Carrying a lower bound's operators from one geometry to the next: 5 electrons in 4 orbitals of SH at 1.17 Å

SH, with its nuclei 1.17 Å apart along z. We keep 5 electrons in 4 atom-centred combinations of ROHF/cc-pVTZ orbitals of the doublet, and freeze the other 12. They are 1 = px(S), 2 = sp(S→H), 3 = s(H), 4 = py(S).

Let a_p and b_p remove an up and a down electron from orbital p, and E_pq = a_p†a_q + b_p†b_q. Then H = Σ h_pq E_pq + ½ Σ (pq|rs) (E_pq E_rs − δ_qr E_ps) is defined by these rounded integrals, with h_pq = h_qp and (pq|rs) = (qp|rs) = (rs|pq). Any others are set to zero. That can drop small repulsion integrals. With that and the rounding, this H is only a model of the active space. Energies are in millihartree.
h11 = −2065, h22 = −2350, h33 = −2082, h44 = −2084, h23 = −513
(11|11) = 463, (11|22) = 467, (11|33) = 347, (11|44) = 418, (22|22) = 624, (22|33) = 476, (22|44) = 474, (33|33) = 826, (33|44) = 349, (44|44) = 479
(12|12) = 50, (13|13) = 5, (14|14) = 25, (23|23) = 22, (24|24) = 51, (34|34) = 5
(11|23) = 8, (22|23) = 41, (33|23) = 48, (44|23) = 8
(12|13) = 4, (24|34) = 3

E₀ is the lowest energy of this finite-basis H for N↑ = 3 up and N↓ = 2 down electrons. Write u_p = a_p†a_p and d_p = b_p†b_p for the occupations. ⟨H⟩ is linear in the moments, the expectation values of normal-ordered products, which make up the reduced density matrices (RDMs). As H is real, we can take the state to be real, so that a product and its adjoint have the same moment. Minimizing ⟨H⟩ over all values of the moments that meet a chosen set of necessary conditions is a semidefinite program, and gives a lower bound (the variational 2-RDM method, or bootstrap).

The N-representability conditions that we impose are:
- Sum rules: ⟨(N↑ − 3)X⟩ = ⟨(N↓ − 2)X⟩ = 0, where X is 1, a_p†a_q or b_p†b_q.
- Box bounds: a product of occupations has a moment between 0 and 1, and any other moment is within ±0.5.
- ⟨A†A⟩ ≥ 0 for each single operator A that is a product of one or two creators or annihilators.
- The square O†O has ⟨O†O⟩ ≥ 0 for every real combination O of the operators in a chosen basis, so that their moment matrix ⟨A†B⟩ is positive semidefinite. It has a block for each way of changing N↑ and N↓: a†a (with b†b and 1), a†b, b†a, aa, ba, bb, a†a†, a†b†, b†b†, a, b, a† and b†. Complete blocks give the P (pair), Q (hole pair) and G (particle–hole) conditions.

This H is small enough to diagonalize, so we do that first. To make a trial state, we take the main kets of the exact lowest state, and optimize and round their amplitudes. This trial state, which we don't normalize, gives an upper bound. In its kets, pq creates the singlet pair a_p†b_q† + a_q†b_p†, pp creates a_p†b_p†, and a lone p creates a_p†.
ψ = 200|11 23 4⟩ + 183|11 22 4⟩ + 156|11 33 4⟩ + 11|11 24 3⟩ − 6|22 33 4⟩
Its energy is U ≈ −7294.269, and its correlation energy, counted from the determinant of its most occupied natural orbitals, is 10.0. The orbitals hold 2.00, 1.07, 0.93 and 1.00 electrons. By the gap we mean U minus the lower bound, and by a gain or loss a rise or fall of the lower bound. We also solve with complete blocks beforehand, and use that bound and E₀ to judge our progress and decide when to stop.

We start with an empty basis. The bound is then −7848.

At each step we look for single operators or small groups that would rule out the current minimizer, and shortlist them, mainly by cheap estimates that use ψ. We try each candidate by solving again, and keep the one that raises the bound most per operator. Those that we show or work through are picked afterwards: the winner, and a sample that favours large gains and violations. Choices are made before rounding, and ties or very near ties are broken arbitrarily. Gains, losses and computed bounds follow from the rounded gaps, so a very small gain or loss shows as zero. Moments, matrix entries, weights and other diagnostics are each rounded from unrounded values, so they can disagree in the last digits, or show as zero when small. Numbers are computed in floating point unless they are called proved. Proved bounds are rounded outwards, and the windows between them come from the printed numbers, as do percentages. By the minimizer we mean the optimal moments, taken near their analytic centre if they aren't unique.

The dual solution is a certificate: it writes ⟨H⟩ as the bound plus nonnegative terms, such as weighted squares. A term's slack is its value in ψ, so the slacks add up to the gap and show where the bound, or ψ, falls short. In a tight certificate, an operator's square can therefore have a large weight only if the operator nearly annihilates ψ. A certificate's split into squares isn't unique, so squares that we quote in different places can come from different splits.

Step 1. The gap is 554. We try 22 candidates, and show 7.
Terms with most slack, taking at most one from each block: the square of a3†b3† with weight 204 has 51; 102(0.5 + ⟨a2†b2†b4a4⟩) has 51; 100(0.5 + ⟨a1†b2†b1a2⟩) has 50.
The off-diagonal moments that lower the minimizer's energy most, relative to ψ, are ⟨d3a2†a3⟩ = −0.5 (0.23 in ψ; coefficient 96 in ⟨H⟩, counting every term with this moment), ⟨a2†b2†b4a4⟩ = −0.5 (0.00 in ψ; coefficient 102 in ⟨H⟩), ⟨a1†b2†b1a2⟩ = −0.5 (0.00 in ψ; coefficient 100 in ⟨H⟩) and ⟨a2†b4†b2a4⟩ = −0.5 (−0.02 in ψ; coefficient 102 in ⟨H⟩).
Gains from some candidates: a1†a2 and b1†b2 → 4; a2†a1 and b1†b2 → 22; a2†a4 and a3†a4 → 28; a1†b2 and a2†b1 → 50; a2†b4 and a4†b2 → 51; a1†b1†, a2†b3† and a3†b3† → 23; a2†b3† and a3†b3† → 14.
A larger group can help where its members can't. So when progress is slow, we may also add many of a block's operators at once, and repeatedly drop those that the certificate needs least. Of the groups along the way that are small enough for one step (never over 14) and keep over 15% of the gain that the pruning starts with, we take the one that gains most per operator. Blocks that are hardly violated or lack fewer than four operators are left out. A dash means that the operators added gain too little to be worth pruning, or that pruning left no such group.
block | lowest eigenvalue if complete | missing operators | gain from all | group left by pruning | its gain | per operator
a†a | −2.1 | 33 | 551 | 1, a2†a3, u3, b2†b3, b3†b2, d3 | 207 | 35
a†b | −1.3 | 16 | 515 | a1†b1, a1†b2, a2†b1, a2†b2, a2†b3, a2†b4, a3†b1, a3†b2, a3†b3, a3†b4, a4†b2, a4†b4 | 469 | 39
b†a | −1.2 | 16 | 187 | b1†a1, b1†a2, b2†a1, b2†a2, b2†a3, b2†a4, b3†a1, b3†a2, b3†a3, b3†a4, b4†a2, b4†a4 | 160 | 13
aa | −0.31 | 6 | 17 | – | – | –
ba | −1.7 | 16 | 151 | b1a1, b2a2, b3a2, b2a3, b3a3, b4a4 | 138 | 23
bb | −0.31 | 6 | 1 | – | – | –
a†b† | −2.4 | 16 | 508 | a1†b1†, a1†b2†, a2†b1†, a2†b2†, a2†b3†, a2†b4†, a3†b1†, a3†b2†, a3†b3†, a3†b4†, a4†b2†, a4†b4† | 466 | 39
b†b† | −0.31 | 6 | 1 | – | – | –
a† | −0.31 | 4 | 29 | – | – | –
We keep a1†b1, a1†b2, a2†b1, a2†b2, a2†b3, a2†b4, a3†b1, a3†b2, a3†b3, a3†b4, a4†b2 and a4†b4.

Step 2. The gap is 85.4. We try 22 candidates, and show 11.
Terms with most slack: the square of a2†b3 + 0.47 a3†b3 − 0.26 a3†b2 − 0.25 a1†b1 + … with weight 356 has 25; 50(0.5 + ⟨a1†b1†b4a4⟩) has 25.
(a) The minimizer has ⟨a1†b1†b3a2⟩ = −0.5 (0.01 in ψ; coefficient 8 in ⟨H⟩), ⟨a1†b1†b3a3⟩ = −0.5 (−0.01 in ψ; coefficient 10 in ⟨H⟩), ⟨d1⟩ = 0.75 (1.00 in ψ), ⟨d3⟩ = 0.66, ⟨u1d3⟩ = 0.66, ⟨u2d1⟩ = 0.33, ⟨u3d1⟩ = 0.43 and ⟨d1a2†a3⟩ = 0.36. For O = a1†b3 − 0.7 a2†b1 − 0.7 a3†b1,
⟨O†O⟩ = [⟨d3⟩ − ⟨u1d3⟩] + 0.49[⟨d1⟩ − ⟨u2d1⟩] + 0.49[⟨d1⟩ − ⟨u3d1⟩] + 1.4⟨a1†b1†b3a2⟩ + 1.4⟨a1†b1†b3a3⟩ − 0.98⟨d1a2†a3⟩ = 0.00 + 0.21 + 0.16 − 0.70 − 0.70 − 0.35 = −1.38, against 0.01 in ψ.
Adding a1†b3 would constrain ⟨a1†b1†b3a3⟩, ⟨b2†b3⟩ and ⟨a1†b1†b3a2⟩, whose box-bound terms have slack 5 + 5 + 4 = 14. It gains 9.0.
(b) The minimizer has ⟨a1†b1†b4a4⟩ = −0.5 (0.00 in ψ; coefficient 50 in ⟨H⟩) and ⟨a3†b3†b4a4⟩ = −0.5 (0.00 in ψ; coefficient 10 in ⟨H⟩). For A = a1†b1†, B = a4†b4†, C = a3†b3† and D = a2†b3†,
⟨A†A⟩ = 1 − ⟨u1⟩ − ⟨d1⟩ + ⟨u1d1⟩ = 0
⟨A†B⟩ = ⟨a1†b1†b4a4⟩ = −0.5, ⟨B†B⟩ = 1 − ⟨u4⟩ − ⟨d4⟩ + ⟨u4d4⟩ = 0
⟨A†C⟩ = ⟨a1†b1†b3a3⟩ = −0.5, ⟨B†C⟩ = ⟨a3†b3†b4a4⟩ = −0.5, ⟨C†C⟩ = 1 − ⟨u3⟩ − ⟨d3⟩ + ⟨u3d3⟩ = 0
⟨A†D⟩ = ⟨a1†b1†b3a2⟩ = −0.5, ⟨B†D⟩ = ⟨a2†b3†b4a4⟩ = −0.5, ⟨C†D⟩ = −⟨a2†a3⟩ + ⟨d3a2†a3⟩ = −0.20, ⟨D†D⟩ = 1 − ⟨u2⟩ − ⟨d3⟩ + ⟨u2d3⟩ = 0.32
So O = A + B + 0.9C + 0.7D has ⟨O†O⟩ = −4.3, against 0.01 in ψ.
Adding a1†b1†, a2†b3†, a3†b3† and a4†b4† would constrain ⟨a1†b1†b4a4⟩, ⟨a3†b3†b4a4⟩, ⟨a1†b1†b3a3⟩, ⟨a1†b1†b3a2⟩ and ⟨a2†b3†b4a4⟩, whose box-bound terms have slack 25 + 5 + 5 + 4 + 3 = 42. They gain 55.4.
Gains from other candidates: a1†a2, a1†a3 and b3†b1 → 7.9; a4†a1 and b1†b4 → 20.4; a4†b3 → 8.0; b1†a3 and b3†a1 → 3.0; b2†a2 and b3†a2 → 18.6; a1†b1† and a2†b3† → 4.0; a1†b1†, a2†b3† and a4†b4† → 32.0; a1†b1†, a3†b3† and a4†b4† → 35.0; a1†b1† and a4†b4† → 25.0.
We keep a1†b1†, a2†b3†, a3†b3† and a4†b4†. The operator a2†b3† + 0.9 a3†b3† puts an electron into the bonding combination of sp(S→H) and s(H), φ2 + 0.9φ3 (where φ_p is orbital p), which already holds 1.00 up electrons. So its square averages to only 0.0044 in ψ, against 0.27 for a2†b3† alone. The new certificate has a2†b3† in the square of a3†b3† + 0.81 a2†b3† + …, with weight 493, and its cross terms with a2†b3† supply −801 of the coefficient −1026 of ⟨a2†a3⟩ in ⟨H⟩.

In tables, O combines the new operators, and perhaps some already in the basis, so that its square has a negative average at the minimizer.

Steps 3 to 10, showing only what we keep:
step | gap | add | O | ⟨O†O⟩ | in ψ | gain
3 | 30.0 | a2†b2† | a1†b1† + a2†b2† | −0.22 | 0.17 | 10.4
4 | 19.64 | b2a3, b3a3 | b3a3 − 0.5 b2a3 | −0.17 | 0.029 | 12.02
5 | 7.62 | a3†b2† | a3†b2† + a3†b3† | −0.063 | 0.0022 | 4.81
6 | 2.810 | a1†b2†, a2†b1† | a1†b2† + 0.6 a2†b1† | −0.022 | 0 | 1.273
7 | 1.537 | b4a4 | b3a3 − 0.8 b2a3 + 0.3 b4a4 | −0.0072 | 0.00061 | 0.399
8 | 1.138 | b1a1 | b3a3 − 0.8 b2a3 + 0.05 b1a1 | −0.0018 | 0.0016 | 0.496
9 | 0.642 | b2a2, b3a2 | b3a3 − 0.7 b3a2 − 0.44 b2a3 + 0.37 b2a2 + 0.03 b1a1 | −0.00083 | 0.00015 | 0.218
10 | 0.424 | a2†b4†, a4†b2† | a4†b2† + 0.06 a2†b4† | −0.00071 | 0.00066 | 0.112

With 28 operators added, the gap is 0.312. We stop here, and accept this gap against the 0.003 that complete blocks would leave. We try removing each operator in turn, and drop a4†b2, which adds little. The gap is then 0.312.

The sum-of-squares certificate for the conditions that we chose, rounded to rational numbers and verified in exact arithmetic, proves E₀ ≥ −7294.581. These are some of its main squares:
weight | operator | slack
491 | a3†b3† + 0.46 a2†b3† + 0.36 a3†b2† − 0.16 a2†b2† + … | 0.0001
454 | a2†b2† + 0.61 a3†b2† + 0.18 a1†b1† + 0.17 a2†b3† + … | 0.0005
380 | a2†b3 − 0.48 a2†b2 + 0.36 a3†b2 + … | 0.0001
236 | b2a2 + 0.99 b3a3 − 0.92 b2a3 − 0.82 b3a2 + … | 0.006
The operator a3†b3† + a3†b2† puts an electron into the bonding combination of s(H) and sp(S→H), φ3 + φ2, which already holds 0.99 down electrons. So its square averages to only 0.0022 in ψ, against 0.25 for a3†b3† alone.
The operator a2†b2† + 0.9 a3†b2† puts an electron into the bonding combination of sp(S→H) and s(H), φ2 + 0.9φ3, which already holds 1.00 up electrons. So its square averages to only 0.0043 in ψ, against 0.18 for a2†b2† alone.
The operator a2†b3 − a2†b2 takes an electron from the antibonding combination of s(H) and sp(S→H), φ3 − φ2, which holds only 0.005 down electrons. So its square averages to only 0.0081 in ψ, against 0.18 for a2†b3 alone.

With the trial state, we have proved −7294.581 ≤ E₀ ≤ −7294.268, a window of 0.313, or 3.1% of ψ's correlation energy. Our earlier diagonalization gave E₀ ≈ −7294.271, so the lower bound is off by 0.310 and the upper by 0.003.

The next geometry: 5 electrons in 4 orbitals of SH at 1.55 Å. We number each geometry's orbitals to match the last as well as we can, by their names, integrals and mean-field density, and carry each operator over by those numbers. H now has these integrals:
h11 = −1989, h22 = −2196, h33 = −1800, h44 = −2006, h23 = −268
(11|11) = 464, (11|22) = 446, (11|33) = 293, (11|44) = 419, (22|22) = 571, (22|33) = 388, (22|44) = 452, (33|33) = 752, (33|44) = 294, (44|44) = 480
(12|12) = 37, (13|13) = 3, (14|14) = 26, (23|23) = 14, (24|24) = 38, (34|34) = 3
(22|23) = 18, (33|23) = 21, (44|23) = −2

As before, we first diagonalize H, solve with complete blocks, and make a trial state:
ψ = 100|11 23 4⟩ + 83|11 22 4⟩ + 65|11 33 4⟩ + 8|11 24 3⟩ − 3|22 33 4⟩
Its energy is U ≈ −6526.350, and its correlation energy, counted from the determinant of its most occupied natural orbitals, is 20. The orbitals hold 2.00, 1.09, 0.91 and 1.00 electrons.

With the same 27 operators, the bound is −6528.900 and the gap is 2.550. This is what removing some of them would lose, for the last H and for this one:
operator | loss before | loss now
a1†b1 | 38.0 | 29.0
a2†b3 | 6.93 | 0.033
a3†b2 | 7.13 | 0.000
a3†b4 | 0.126 | 2.05
b2a3 | 1.886 | 7.47
b3a3 | 3.28 | 13.00
b4a4 | 1.031 | 0.79
a2†b1† | 1.245 | 1.48
a2†b2† | 5.43 | 9.11

Step 1. The gap is 2.550. We try 22 candidates, and show 6.
Slack in each block or other part of the certificate, leaving out any that rounds to zero: box bounds 2.17, single operators 0.01, a†b 0.11, ba 0.02, a†b† 0.24.
Off the diagonal, the energy is lowered most by ⟨d4b2†b3⟩ = 0.5 (0.00 in ψ; coefficient −4 in ⟨H⟩), ⟨a1†b2†b1a2⟩ = −0.013 (0.000 in ψ; coefficient 74 in ⟨H⟩), ⟨d4a2†a3⟩ = 0.10 (0.00 in ψ; coefficient −4 in ⟨H⟩) and ⟨a2†b4†b2a4⟩ = −0.0274 (−0.0248 in ψ; coefficient 76 in ⟨H⟩).
add | O | ⟨O†O⟩ | in ψ | gain
b1†b2, b1†b3 | b1†b2 − 0.8 b1†b3 | −0.66 | <0.001 | 1.804
b2†b3, b3†b2, d4 | d4 − 0.6 b2†b3 − 0.6 b3†b2 | −0.62 | 0.36 | 0.927
b4b2, b4b3 | b4b2 − 0.8 b4b3 | −0.66 | 0 | 1.804
a1†a2†, a1†a3† | a1†a2† + a1†a3† | −0.050 | 0 | 0.099
a1†b3† | a1†b2† + a1†b3† | −0.037 | 0 | 0.083
b1†b2†, b1†b3† | b1†b3† + 0.8 b1†b2† | −0.66 | 0 | 1.804
We keep b1†b2 and b1†b3. Since b1†b2 puts an electron into the nearly full px(S), it nearly annihilates ψ, and its square averages to only 0.0003 there. The new certificate has b1†b2 in the square of b1†b2 − 0.41 b1†b3, with weight 4.8.

If a square averages to −v at the minimizer, forcing it up to zero should raise the bound by about kv²/2, where k is its stiffness. A new operator often gains more than that, since it allows other squares too. One extra solve gives the stiffness of every square: 1/k = gᵀ(∇²Φ)⁻¹g, where g is the gradient of that average with respect to the independent moments, and Φ = −μ Σ log det is the interior-point solver's barrier, summed over the blocks and scalar inequalities, at the central path's point with μ = gap/200. These estimates can be a poor guide, so we leave them out at steps where box bounds account for much of the gap, and out of a step's table, or its set of worked examples, if that has an estimate far above the gap.

Step 2. The gap is 0.746. We try 22 candidates, and show 10.
Terms with most slack: the square of a4†b2† + 0.1 a2†b4† with weight 309 has 0.42; 4.0(0.5 − ⟨u4a2†a3⟩) has 0.09.
(a) The minimizer has ⟨u4a2†a3⟩ = 0.5 (0.477 in ψ; coefficient −4 in ⟨H⟩), ⟨u2⟩ = 0.572, ⟨u3⟩ = 0.432, ⟨u2u4⟩ = 0.570, ⟨u3u4⟩ = 0.430 and ⟨a2†a3⟩ = 0.475. For O = a4†a2 + a4†a3,
⟨O†O⟩ = [⟨u2⟩ − ⟨u2u4⟩] + [⟨u3⟩ − ⟨u3u4⟩] + 2[⟨a2†a3⟩ − ⟨u4a2†a3⟩] = 0.002 + 0.002 − 0.050 = −0.046, against 0.0043 in ψ.
Adding a4†a2 and a4†a3 would give the enlarged matrix the lowest eigenvalue −0.022, whose eigenvector's square has stiffness 3500, which suggests a gain of 0.85, except that a gain can't exceed the gap. They gain 0.088, though neither helps alone.
(b) The minimizer has ⟨u1b2†b3⟩ = 0.460 (0.482 in ψ; coefficient 0 in ⟨H⟩), ⟨d2⟩ = 0.516, ⟨d3⟩ = 0.481, ⟨u1d2⟩ = 0.515, ⟨u1d3⟩ = 0.480 and ⟨b2†b3⟩ = 0.480. For O = a1†b2 − a1†b3,
⟨O†O⟩ = [⟨d2⟩ − ⟨u1d2⟩] + [⟨d3⟩ − ⟨u1d3⟩] − 2[⟨b2†b3⟩ − ⟨u1b2†b3⟩] = 0.001 + 0.001 − 0.040 = −0.038, against 0.0006 in ψ.
Adding a1†b3 would give eigenvalue −0.020 and stiffness 3800, so we expect 0.76, except that a gain can't exceed the gap. It gains 0.156.
Gains from other candidates: b4†b2 and b4†b3 → 0.039; a4†b2 → 0.100; a2†a4† and a3†a4† → 0.098; a1†b3† → 0.083; a3†b1† → 0.065; a3†b4† → 0.464; a4†b3† → 0.073; b2†b4† and b3†b4† → 0.039.
We keep a3†b4†, which puts a pair into s(H) and py(S). The operator a3†b4† + 1.2 a2†b4† puts an electron into the bonding combination of s(H) and sp(S→H), φ3 + 1.2φ2, which already holds 0.98 up electrons. So its square averages to only 0.042 in ψ, against 0.57 for a3†b4† alone. The new certificate has a3†b4† in the square of a4†b2† + 0.21 a2†b4† + 0.12 a3†b4†, with weight 327.

With 3 operators added, the gap is 0.282. We stop here, and accept this gap against the 0.006 that complete blocks would leave. We try removing each operator in turn, but drop none.

The sum-of-squares certificate for the conditions that we chose, rounded to rational numbers and verified in exact arithmetic, proves E₀ ≥ −6526.632. These are some of its main squares:
weight | operator | slack
368 | a3†b3† + 0.37 a3†b2† + 0.31 a2†b3† − 0.26 a2†b2† + … | 0.002
291 | a2†b2† + 0.61 a3†b2† + 0.14 a1†b1† + 0.1 a4†b4† + … | 0.001
226 | b3a3 + 0.65 b2a2 − 0.62 b3a2 − 0.62 b2a3 + … | 0.030
160 | a2†b3 − 0.81 a2†b2 − 0.28 a3†b3 + 0.22 a3†b2 | <0.0001
To see why a3†b3† and a3†b2† go together, note that a3†b3†|11 22 4⟩ = −a3†b2†|11 23 4⟩. These kets have amplitudes 83 and 100 in ψ, so they cancel in a3†b3† + 0.83 a3†b2†. Its square averages to 0 in ψ, against 0.23 for a3†b3† alone.

With the trial state, we have proved −6526.632 ≤ E₀ ≤ −6526.350, a window of 0.282, or 1.4% of ψ's correlation energy. Our earlier diagonalization gave E₀ ≈ −6526.356, so the lower bound is off by 0.276 and the upper by 0.006.

The next geometry: 5 electrons in 4 orbitals of SH at 2.15 Å. The orbitals are now 1 = px(S), 2 = p(S→H), 3 = s(H), 4 = py(S). H now has these integrals:
h11 = −1915, h22 = −1991, h33 = −1486, h44 = −1931, h23 = −86
(11|11) = 468, (11|22) = 424, (11|33) = 230, (11|44) = 423, (22|22) = 498, (22|33) = 286, (22|44) = 429, (33|33) = 671, (33|44) = 230, (44|44) = 484
(12|12) = 28, (14|14) = 26, (23|23) = 8, (24|24) = 29
(11|23) = −8, (33|23) = −2, (44|23) = −8

As before, we first diagonalize H, solve with complete blocks, and make a trial state:
ψ = 50|11 23 4⟩ + 27|11 22 4⟩ + 22|11 33 4⟩ + 10|11 24 3⟩
Its energy is U ≈ −5854.344, and its correlation energy, counted from the determinant of its most occupied natural orbitals, is 48. The orbitals hold 2.00, 1.05, 0.95 and 1.00 electrons.

With the same 30 operators, the bound is −5854.871 and the gap is 0.527. This is what removing some of them would lose, for the last H and for this one:
operator | loss before | loss now
b1†b3 | 1.938 | 0.000
a3†b2 | 0.464 | 0.803
a3†b3 | 6.25 | 0.002
b2a3 | 8.32 | 36.7
a2†b2† | 10.80 | 13.48
a2†b3† | 0.142 | 8.77
a3†b3† | 56.5 | 71.4
a3†b4† | 0.464 | 0.803
a4†b2† | 1.578 | 3.03

We add nothing here, and accept this gap against the 0.170 that complete blocks would leave. We try removing each operator in turn, and drop b1†b2, b1†b3, a1†b2, a2†b1, a3†b1 and a3†b3, which add little. The gap is then 0.540.

The sum-of-squares certificate for the conditions that we chose, rounded to rational numbers and verified in exact arithmetic, proves E₀ ≥ −5854.885. These are some of its main squares:
weight | operator | slack
321 | a3†b3† + 0.3 a3†b2† + 0.2 a2†b3† − 0.15 a2†b2† + … | 0.01
242 | b3a3 − 0.38 b2a3 − 0.24 b3a2 + 0.22 b2a2 + … | 0.15
120 | a2†b2† + 0.51 a3†b2† − 0.08 a2†b3† | <0.0001
70 | a2†b3 − 0.56 a2†b2 − 0.05 a3†b2 | 0.01

With the trial state, we have proved −5854.885 ≤ E₀ ≤ −5854.343, a window of 0.542, or 1.1% of ψ's correlation energy. Our earlier diagonalization gave E₀ ≈ −5854.513, so the lower bound is off by 0.372 and the upper by 0.170.

The next geometry: 5 electrons in 4 orbitals of SH at 3.15 Å. H now has these integrals:
h11 = −1851, h22 = −1835, h33 = −1182, h44 = −1866, h23 = 3
(11|11) = 472, (11|22) = 410, (11|33) = 165, (11|44) = 426, (22|22) = 453, (22|33) = 192, (22|44) = 415, (33|33) = 614, (33|44) = 165, (44|44) = 488
(12|12) = 25, (14|14) = 26, (23|23) = 4, (24|24) = 25
(11|23) = −9, (22|23) = −8, (33|23) = −16, (44|23) = −10

As before, we first diagonalize H, solve with complete blocks, and make a trial state:
ψ = 20|11 23 4⟩ + 9|11 24 3⟩ + 3|11 22 4⟩ + 3|11 33 4⟩
Its energy is U ≈ −5424.329. The orbitals hold 2.00, 1.00, 1.00 and 1.00 electrons.

With the same 24 operators, the bound is −5443.34 and the gap is 19.01. This is what removing some of them would lose, for the last H and for this one:
operator | loss before | loss now
a1†b1 | 25.73 | 16.8
a3†b2 | 0.864 | 0.00
a3†b4 | 0.907 | 0.30
b4a4 | 0.379 | 0.00
a1†b1† | 29.6 | 24.1
a1†b2† | 3.46 | 5.56
a2†b3† | 19.50 | 13.0
a3†b4† | 0.907 | 0.00

Step 1. The gap is 19.01. We try 22 candidates, and show 5.
Slack by part: box bounds 3.5, single operators 3.4, a†b 2.5, ba 0.5, a†b† 9.1.
Off the diagonal, the energy is lowered most by ⟨a1†b4†b1a4⟩ = −0.22 (0.00 in ψ; coefficient 52 in ⟨H⟩), ⟨d4b2†b3⟩ = 0.5 (0.00 in ψ; coefficient −20 in ⟨H⟩), ⟨u4a2†a3⟩ = 0.5 (0.15 in ψ; coefficient −20 in ⟨H⟩) and ⟨u4b2†b3⟩ = 0.5 (0.15 in ψ; coefficient −20 in ⟨H⟩).
Gains from some candidates: b1†b2 and b1†b3 → 0.70; a1†a2† and a1†a3† → 0.84; a2†a4† and a3†a4† → 0.84; a1†b3† → 0.87; a4†b3† → 0.78.
We again try pruning whole blocks.
block | lowest eigenvalue if complete | missing operators | gain from all | group left by pruning | its gain | per operator
a†a | −1.2 | 33 | 10.71 | 1, u3, d2, d3 | 5.57 | 1.39
a†b | −0.49 | 9 | 1.10 | – | – | –
b†a | −0.24 | 16 | 0.48 | – | – | –
aa | −0.045 | 6 | 0.08 | – | – | –
ba | −0.034 | 10 | 0.02 | – | – | –
bb | −0.29 | 6 | 0.85 | – | – | –
a†a† | −0.42 | 6 | 0.84 | – | – | –
a†b† | −0.32 | 5 | 10.33 | a1†b4†, a4†b1† | 9.34 | 4.67
b†b† | −0.29 | 6 | 0.85 | – | – | –
We keep a1†b4† and a4†b1†.

Step 2. The gap is 9.67. We try 22 candidates.
As a check, we then solve for each operator not yet in block a†b†, with these gains: a1†b3† → 0.94; a3†b1† → 0.02; a4†b3† → 0.80.
The same check in block a†b gives only gains that round to zero.
The best of these is also the best of our candidates. We keep a1†b3†, which puts a pair into px(S) and s(H). Since a1†b3† puts an electron into the nearly full px(S), it nearly annihilates ψ, and its square averages to about 0 there. The new certificate has a1†b3† in the square of a1†b2† + 0.64 a1†b3† + 0.27 a2†b1†, with weight 1.6.

Step 3. The gap is 8.73. We try 22 candidates, and show 7.
Slack by part: box bounds 2.4, single operators 1.6, a†b 0.6, ba 0.1, a†b† 4.0.
Terms with most slack: the square of a3†b2† − 0.83 a2†b2† − 0.56 a1†b1† − 0.49 a2†b3† + … with weight 7.1 has 3.6; 2.0(0.5 − ⟨d4b2†b3⟩) has 1.0; 5.6⟨d1d4⟩ has 0.7.
add | O | ⟨O†O⟩ | in ψ | gain
b1†b2, b1†b3 | b1†b2 − 0.7 b1†b3 | −0.52 | 0 | 0.93
b2†b4, b3†b4 | b3†b4 + 0.7 b2†b4 | −0.52 | 0.19 | 0.93
a4a2, a4a3 | a4a3 − 0.8 a4a2 | −0.31 | 0.39 | 0.38
b2b1, b3b1 | b3b1 + 0.6 b2b1 | −0.30 | 0.92 | 0.54
a1†a2†, a1†a3† | a1†a2† + a1†a3† | −0.83 | 0 | 0.83
a2†a4†, a3†a4† | a2†a4† − a3†a4† | −0.83 | 0 | 0.83
b1†b2†, b1†b3† | b1†b3† + 0.7 b1†b2† | −0.52 | 0 | 0.93
We keep b1†b2 and b1†b3.

Steps 4 and 5, showing only what we keep:
step | gap | add | O | ⟨O†O⟩ | in ψ | gain
4 | 7.80 | a1†a2, a1†a3 | a1†a2 − a1†a3 | −0.82 | 0 | 0.86
5 | 6.94 | u4, d2, d3 | u4 − 0.8 d2 − 0.7 d3 | −0.30 | 0.068 | 3.11

With 10 operators added, the gap is 3.83. We stop here to keep the program small. We try removing each operator in turn, and drop a4†b4, b1a1, b4a4 and a3†b4†, which add little. The gap is then 3.89.

The sum-of-squares certificate for the conditions that we chose, rounded to rational numbers and verified in exact arithmetic, proves E₀ ≥ −5428.23. These are some of its main squares:
weight | operator | slack
336 | a3†b3† + 0.1 a3†b2† + 0.09 a2†b3† + … | 0.001
318 | b3a3 − 0.12 b2a3 − 0.12 b3a2 + 0.03 b2a2 | 0.18
28 | a4†b2† + 0.9 a2†b4† | 0.36
15 | u4 − 0.95 d2 − 0.93 d3 | 0.05

With the trial state, we have proved −5428.23 ≤ E₀ ≤ −5424.32, a window of 3.91. Our earlier diagonalization gave E₀ ≈ −5424.37, so the lower bound is off by 3.86 and the upper by 0.05.

Here is a summary, with the gap that each H has if we give it the final basis, or complete blocks:
distance in Å | gap at first | added | dropped | kept | gap then | with the final basis | with complete blocks
1.17 | 554 | 28 | 1 | 27 | 0.312 | 14.79 | 0.003
1.55 | 2.550 | 3 | 0 | 30 | 0.282 | 5.88 | 0.006
2.15 | 0.527 | 0 | 6 | 24 | 0.540 | 1.512 | 0.170
3.15 | 19.01 | 10 | 4 | 30 | 3.89 | 3.89 | 0.048